The Neumann gap of a polyomino of 16 squares

· · A · · · ·
· · B C D E F
· · G H · · ·
· I J K · · ·
L M N · · · ·
· O P · · · ·

With ∂ψ/∂n = 0 on the boundary of these 16 unit squares, the continuum −∇² has λ₁ = 0. Bound λ₂. Does the Payne–Weinberger bound for convex regions survive?

Bounds are rounded outwards (lower ones down, upper ones up). Widths and ratios come from the printed bounds.

Let m be the mean of ψ on a square. Over adjacent pairs, Σ(m − m′)² ≤ ∫|∇ψ|², and the variance within the squares is at most ∫|∇ψ|²/π². Adding the variances between and within them gives 1/λ₂ ≤ 1/a + 1/π², where a is the gap of the squares' graph Laplacian.

Dropping CH, JK, MN and OP leaves a tree. Join every pair of squares by its path. By Cauchy–Schwarz, 16/a is at most the largest total length of the paths through one link.

link | smaller side | sizes | each side's summed distances to it | total length
GJ | IJLMNOP | 7, 9 | 12, 20 | 7×9 + 9×12 + 7×20 = 311
BG | ABCDEF | 6, 10 | 11, 22 | 6×10 + 10×11 + 6×22 = 302
BC | CDEF | 4, 12 | 6, 33 | 4×12 + 12×6 + 4×33 = 252
IJ | ILMO | 4, 12 | 5, 32 | 4×12 + 12×5 + 4×32 = 236
CD | DEF | 3, 13 | 3, 45 | 3×13 + 13×3 + 3×45 = 213
IM | LMO | 3, 13 | 2, 44 | 3×13 + 13×2 + 3×44 = 197
DE | EF | 2, 14 | 1, 58 | 2×14 + 14×1 + 2×58 = 158
JN | NP | 2, 14 | 1, 38 | 2×14 + 14×1 + 2×38 = 118
GH | HK | 2, 14 | 1, 36 | 2×14 + 14×1 + 2×36 = 114
EF | F | 1, 15 | 0, 72 | 15 + 72 = 87
LM | L | 1, 15 | 0, 58 | 15 + 58 = 73
MO | O | 1, 15 | 0, 58 | 15 + 58 = 73
NP | P | 1, 15 | 0, 52 | 15 + 52 = 67
HK | K | 1, 15 | 0, 50 | 15 + 50 = 65
AB | A | 1, 15 | 0, 42 | 15 + 42 = 57

So a ≥ 16/311 and λ₂ ≥ 0.0511. The full Laplacian has the diagonal (1, 3, 3, 2, 2, 1, 3, 3, 2, 4, 2, 1, 4, 3, 2, 2). With 0.125 taken off it, the pivots are 0.875, 1.73, 2.30, 1.44, 1.18, 0.028, 1.30, −5.86, 1.88, 3.33, 1.92, 0.875, 2.11, 1.90, 1.24, 0.0031. Only H's is negative, so a > 0.125 and λ₂ ≥ 0.123. From above, try a bilinear ψ with these corner values:

  ·   ·   5   5   ·   ·   ·   ·
  ·   ·   4   5   9  15  20  22
  ·   ·   2   3   7  15  20  22
  ·  −8  −4  −1   0   ·   ·   ·
−11 −10  −8  −5  −2   ·   ·   ·
−11 −11 −11 −10   ·   ·   ·   ·
  · −12 −12 −11   ·   ·   ·   ·

Summed from A to P, ∫|∇ψ|² = (4 + 30 + 120 + 304 + 150 + 24 + 178 + 228 + 112 + 150 + 82 + 4 + 34 + 124 + 6 + 12)/6 = 781/3, ∫ψ² = (814 + 456 + 1356 + 4912 + 11100 + 15888 + 88 + 294 + 2080 + 804 + 184 + 4162 + 3616 + 2662 + 4764 + 4362)/36 = 28771/18 and ∫ψ = 3/4. Without its mean, ψ gives λ₂ ≤ 0.163. On triangles of diameter h, Crouzeix–Raviart elements with Liu's correction, and conforming linear ones, give these lower and upper bounds:

h | edges | lower | upper | width/upper | time
1 | 109 | 0.134 | 0.163 | 18% | 10 ms
1/2 | 410 | 0.142 | 0.153 | 7.2% | 20 ms
1/4 | 1588 | 0.1449 | 0.1491 | 2.8% | 50 ms
1/8 | 6248 | 0.1461 | 0.1478 | 1.2% | 0.4 s (also bounding λ₃ to λ₆)

The farthest corners are 7 apart across and 4 in height. For a convex region, Payne and Weinberger would give λ₂ ≥ π²/65 ≥ 0.1518. Here that is false: it is 1.03 times the upper bound 0.1478.